Is there a complete gap above band 2 of a rectangular lattice with plane group pg?

An atom in the infinite continuum has H = −∇² + V with

V = 3 cos x − 3 sin x sin y + 1.5 sin 2y.

The coordinates are the phases bᵢ·r of the cell's reciprocal basis, so ∇² = ∂x² + 1.5∂y², with energies in units of ħ²b₁²/2m. Reciprocal vectors G = (h, j) have integer entries, and |G|² = h² + 1.5j². Bound Δ = min E₃(k) − max E₂(k), over the whole Brillouin zone of the primitive cell.

Bounds are rounded outwards (lower ones down, upper ones up), and squared distances are rounded up. Percentages and bounds on Δ come from the printed numbers, unless marked “before rounding” or “by slope”.

Term by term V ≥ −(3×1 + 3×1 + 1.5×1) = −7.5, and subdividing the cell proves V ≥ v = −5.29. Treated as separate oscillators (uncertified), the wells give Δ ≈ 2.7.

well at (in units of π) | per primitive cell | V | curvatures κ | quanta √(2κ) | lowest level
(0.78, 0.69) | 2 | −5.29 | 3.53, 11.1 | 2.66, 4.71 | −1.61

Symmetry and time reversal leave 1/4 of the zone, a quadrilateral with corners Γ = (0, 0), X = (1/2, 0), Y = (0, 1/2) and S = (1/2, 1/2), where |k|² ≤ 5/8. Plane waves up to a cutoff give upper bounds. On the rest H(k) ≥ d(G) = (|G| − |k|max)² − 5.29. If every d exceeds 0.1, subtracting Σ V|G⟩⟨G|V/(d − 0.1) over them (Schur) gives a lower matrix, whose levels below 0.1 are lower bounds at every k. Where a coarse search puts the edges, the two matrices give:

G² up to | waves | least d | E₂ at Γ | E₃ at X
4 | 11 | (√5.5 − 0.791)² − 5.29 ≈ −2.9 | ≤ −1.54, no lower bound | ≤ 0.00, no lower bound
9 | 23 | (√10 − 0.791)² − 5.29 ≈ 0.3 | [−12.78, −1.70] | [−7.60, −0.25]
17.5 | 51 | (√22 − 0.791)² − 5.29 ≈ 9.9 | [−1.7953, −1.7928] | [−0.3362, −0.3346]
38.5 | 103 | (√40 − 0.791)² − 5.29 ≈ 25.3 | [−1.79401, −1.79399] | [−0.33542, −0.33541]

With 103 waves, the symmetry points and corners show that Δ ≤ −0.33 + 1.8 = 1.47:

k | levels for V = 0 | lower bands, roughly | E₂ | E₃
Γ | 0, 1 (×2) | −2.4 | [−1.80, −1.79] | [−0.33, −0.32]
X | 1/4 (×2), 7/4 (×4) | −2.4 | [−1.80, −1.79] | [−0.34, −0.33]
Y | 3/8 (×2), 11/8 (×4) | −2.2 | [−2.16, −2.15] | [−0.04, −0.03]
S | 5/8 (×4) | −2.2 | [−2.16, −2.15] | [−0.05, −0.04]

In between, use that H(k) − |k|² is affine in k. Cut the domain into six cells and freeze the two lowest states of each centre. Their top Ritz value is at least E₂ and convex in k, so the corners prove E₂ ≤ −1.69:

corners | top Ritz value there
Γ, (0, 1/4), (1/4, 1/4) | −1.69, −1.89, −1.86
Γ, X, (1/4, 1/4) | −1.69, −1.69, −1.83
(0, 1/4), Y, (1/4, 1/4) | −1.89, −2.10, −1.87
(1/4, 1/4), Y, S | −1.87, −2.06, −2.06
(1/4, 1/4), X, (1/2, 1/4) | −1.86, −1.69, −1.89
(1/4, 1/4), (1/2, 1/4), S | −1.87, −1.89, −2.09

For E₃, cut the domain afresh, and in each cell add to the lower matrix a large multiple of the projector on the centre's two lowest states. That has rank two, so the least eigenvalue μ is still at most E₃. For any point c, μ − |k − c|² is concave in k, so its least value at the corners bounds the whole cell. With rounded entries this gives E₃ ≥ −0.44:

corners | μ there | c | squared distance to c | least difference
Γ, (0, 1/4), (1/4, 1/4) | −0.39, −0.26, −0.28 | (0.04, 0.04) | 0.01, 0.07, 0.12 | −0.40
Γ, X, (1/4, 1/4) | −0.37, −0.38, −0.30 | (0.26, 0) | 0.07, 0.06, 0.10 | −0.44
(0, 1/4), Y, (1/4, 1/4) | −0.25, −0.07, −0.28 | (0.19, 0.25) | 0.04, 0.13, 0.01 | −0.29
(1/4, 1/4), Y, S | −0.28, −0.12, −0.13 | (0.26, 0.26) | 0.01, 0.16, 0.15 | −0.29
(1/4, 1/4), X, (1/2, 1/4) | −0.28, −0.40, −0.27 | (0.47, 0.03) | 0.13, 0.01, 0.08 | −0.41
(1/4, 1/4), (1/2, 1/4), S | −0.28, −0.27, −0.09 | (0.36, 0.25) | 0.02, 0.02, 0.12 | −0.30

Conversely, E₂ ≥ −1.794001 at Γ and E₃ ≤ −0.335410 at X, so Δ ≤ 1.458591. The slack is the distance to that, as a share of its size. Now bisect the worst cell repeatedly, each half keeping its parent's bound if that is better. Here the corner values and distances aren't rounded. For comparison, the last column uses only that √(E + 5.29) has slope at most 1 in k, with at least as many cells.

cells | max E₂ ≤ | min E₃ ≥ | Δ ≥ | slack | time | Δ ≥, by slope
2 + 2 | −1.48 | −0.57 | 0.91 | 38% | 46 ms | −2.05
6 + 6 | −1.69 | −0.44 | 1.25 | 14% | 0.2 s | −0.73
24 + 24 | −1.779 | −0.344 | 1.435 | 1.6% | 0.8 s | 0.52
100 + 100 | −1.79354 | −0.33543 | 1.45811 | 0.033% | 3.3 s | 1.03
400 + 100 | −1.793996 | −0.335421 | 1.458575 | 0.0011% | 5.9 s | 1.28

So 1.458575 ≤ Δ ≤ 1.458591, and the gap is complete. Before rounding, the cutoff's uncertainty in the two levels behind the upper bound makes up 75% of this interval. Discarding the cells whose bounds rule them out puts the maximum within 0.19 of Γ and the minimum within 0.021 of X, up to symmetry, so the gap is indirect. The oscillator estimate is about 1.9 times the gap.

The same proof at other depths gives:

V scaled by | max E₂ | min E₃ | Δ
0.25 | [0.67, 0.68] | [0.75, 0.76] | [0.07, 0.09]
0.5 | [−0.04, −0.02] | [0.64, 0.65] | [0.66, 0.69]
0.75 | [−0.89, −0.88] | [0.21, 0.22] | [1.09, 1.11]
1 | [−1.794001, −1.793996] | [−0.335421, −0.335410] | [1.458575, 1.458591]